The saturation field of the ionic Hubbard model on the simple cubic lattice

Spin-½ electrons move on an infinite three-dimensional lattice with sites A and B in each cell. Each cell's bonds, with the far end's cell offset in brackets, are A–B, B–A(1,0,0), B–A(0,1,0), B–A(0,0,1), B–A(0,1,1), A–B(1,−1,−1). Each site has six bonds.

  H = −Σ_bonds t T_ij + Σ_sites [(U/2) q_i² + ε q_i],

with T_ij = Σ_σ (c†_iσ c_jσ + h.c.) and q_i = n_i − 1. Here t = 1 and U = 2; ε = 1 on A; ε = −1 on B. There is n = 1 electron per site. A field adds −ω times the total Sᶻ. What is the least ω = ω_c at which the state with all spins up is a ground state?

Bounds are rounded outwards (lower ones down, upper ones up), and Lanczos's values of Δ up. Percentages come from the printed bounds.

A lower bound on ω_c. The polarized state cannot hop, and is an eigenstate of H with energy 0 per site. If one flipped spin changes H by Δ, a dilute gas of them wins for ω < −Δ. Apply S⁻_A − S⁻_B, summed over the cells R with phase exp(ik·R) at k = (0, 0, 0). Lanczos's recursion from this state has the diagonal elements 0, 2, 2, 2, 2 and squared couplings 24, 40, 34, 42. Two vectors give Δ = 1 − √(1 + 24) ≤ −4.0000, and further ones −6.4521, −7.6556 and −8.4806.
A larger basis has every configuration, up to translation, that H reaches in a few steps from a flip within one site. With 126 of them, the lowest Δ is about −7.785 at k = (0, 0, 0), −7.095 at (0, 0, π/2), −5.187 at (0, 0, π), −6.920 at (0, π/2, −π/2), −5.459 at (0, π, π), −6.348 at (2π/3, 2π/3, 2π/3) and −4.610 at (π, π/2, −π/2). At k = (0, 0, 0) the proved bounds are:
steps | configurations | ω_c is at least
1 | 14 | 4.2652
2 | 50 | 6.4521
3 | 126 | 7.7847
4 | 258 | 8.5447
6 | 754 | 9.2905
The flip can also fall apart. A hole at k = (0, 0, 0) changes H by at most −5.0827, and a distant down electron at k = (0, 0, 0) by at most −5.0827, so ω_c ≥ 10.1654, which is better.

An upper bound. Spread the terms of one cell of H − ωSᶻ − μ Σ q_i over equivalent places in a cluster operator h. The whole is then a positive sum of symmetric copies of h, so if all spins up is lowest in each, it is an exact ground state. The table has the least ω for which this was proved, with each type of term's total shared equally and with the shares optimized. Sites are named by position, so B100 is site B of cell (1,0,0).
row | sites | bonds | equal weights | optimized | excess over 10.1654 | seconds
(a) | A000 B000 | 1 | 11.182 | 11.182 | 10% | <0.1
(b) | A000 B000 A001 | 2 | 10.840 | 10.840 | 6.6% | 0.1
(c) | A011 B011 B100 A111 | 4 | 10.707 | 10.707 | 5.3% | 0.1
(d) | A000 B000 A001 A100 | 3 | 10.671 | 10.671 | 5.0% | 0.1
(e) | A011 B011 A012 B100 A111 | 5 | 11.189 | 10.593 | 4.2% | 0.4
(f) | A000 B000 A001 A010 A011 | 4 | 10.570 | 10.570 | 4.0% | 0.3
(g) | A011 B011 A012 B100 B101 A111 | 7 | 10.992 | 10.537 | 3.7% | 0.8
(h) | A000 B000 A001 A010 A011 A100 | 5 | 10.502 | 10.502 | 3.3% | 0.5
(i) | A011 B011 A012 B100 A101 B101 A111 | 9 | 10.725 | 10.481 | 3.1% | 3
(j) | A011 A100 B100 A101 A110 A111 A200 | 6 | 10.454 | 10.454 | 2.8% | 2

Row (a), with sites numbered from 1 as listed, has bonds 12. At ω = 11.19 and μ = 0, take
  h = −6 T_12 + q_1² + q_2² + q_1 − q_2 − 11.19 Sᶻ_1 − 11.19 Sᶻ_2.
All spins up has −11.19. With Sᶻ lower by ½, 1, 3/2, … the lowest levels exceed that by about 0.51, 0.008, 11.70, 22.38. So ω_c ≤ 11.19. The table's 11.182 has a separate certificate, not shown, with less rounded coefficients.

Row (b) has bonds 12 23. At ω = 10.84 and μ = −0.337, take
  h = −6(T_12 + T_23)/2 + (q_1² + q_3²)/2 + q_2² + 1.337(q_1 + q_3)/2 − 0.663 q_2 − 10.84(Sᶻ_1 + Sᶻ_3)/2 − 10.84 Sᶻ_2.
All spins up has −10.84. The levels exceed that by about 0.0002, 0.00004, 2.25, 5.27, 13.77, 21.68. So ω_c ≤ 10.84.

Row (g) has bonds 12 14 23 26 35 46 56. At ω = 10.54 and μ = 0, take
  h = −1.831(T_12 + T_23)/2 − 0.495(T_14 + T_35)/2 − 1.845 T_26 − 1.829(T_46 + T_56)/2 + 0.314(q_1² + q_3²)/2 + 0.686 q_6² + 0.686 q_2² + 0.314(q_4² + q_5²)/2 + 0.384(q_1 + q_3)/2 + 0.616 q_6 − 0.617 q_2 − 0.383(q_4 + q_5)/2 − 4.083(Sᶻ_1 + Sᶻ_3)/2 − 6.457 Sᶻ_6 − 6.462 Sᶻ_2 − 4.078(Sᶻ_4 + Sᶻ_5)/2.
All spins up has −10.54. The levels exceed that by about 0.06, 0.001, 0.81, 1.56, 2.47, 3.31, 4.58, 5.78, 8.37, 10.66, 16.16, 21.08. So ω_c ≤ 10.54. The table's 10.537 has a separate certificate.

Row (h) has bonds 12 23 24 25 26. At ω = 10.51 and μ = −0.168, take
  h = −6(T_12 + T_23 + T_24 + T_25 + T_26)/5 + (q_1² + q_3² + q_4² + q_5² + q_6²)/5 + q_2² + 1.168(q_1 + q_3 + q_4 + q_5 + q_6)/5 − 0.832 q_2 − 10.51(Sᶻ_1 + Sᶻ_3 + Sᶻ_4 + Sᶻ_5 + Sᶻ_6)/5 − 10.51 Sᶻ_2.
All spins up has −10.51. The levels exceed that by about 0.001, 0.003, 0.95, 1.90, 2.86, 3.83, 4.92, 6.02, 7.11, 8.21, 14.68, 21.02. So ω_c ≤ 10.51. The table's 10.502 has a separate certificate.

Result: 10.1654 ≤ ω_c ≤ 10.454. So no larger complex can lie more than 0.2886 per flip below the best of the trial states. The upper bound comes from row (j), by a separate certificate that is not shown.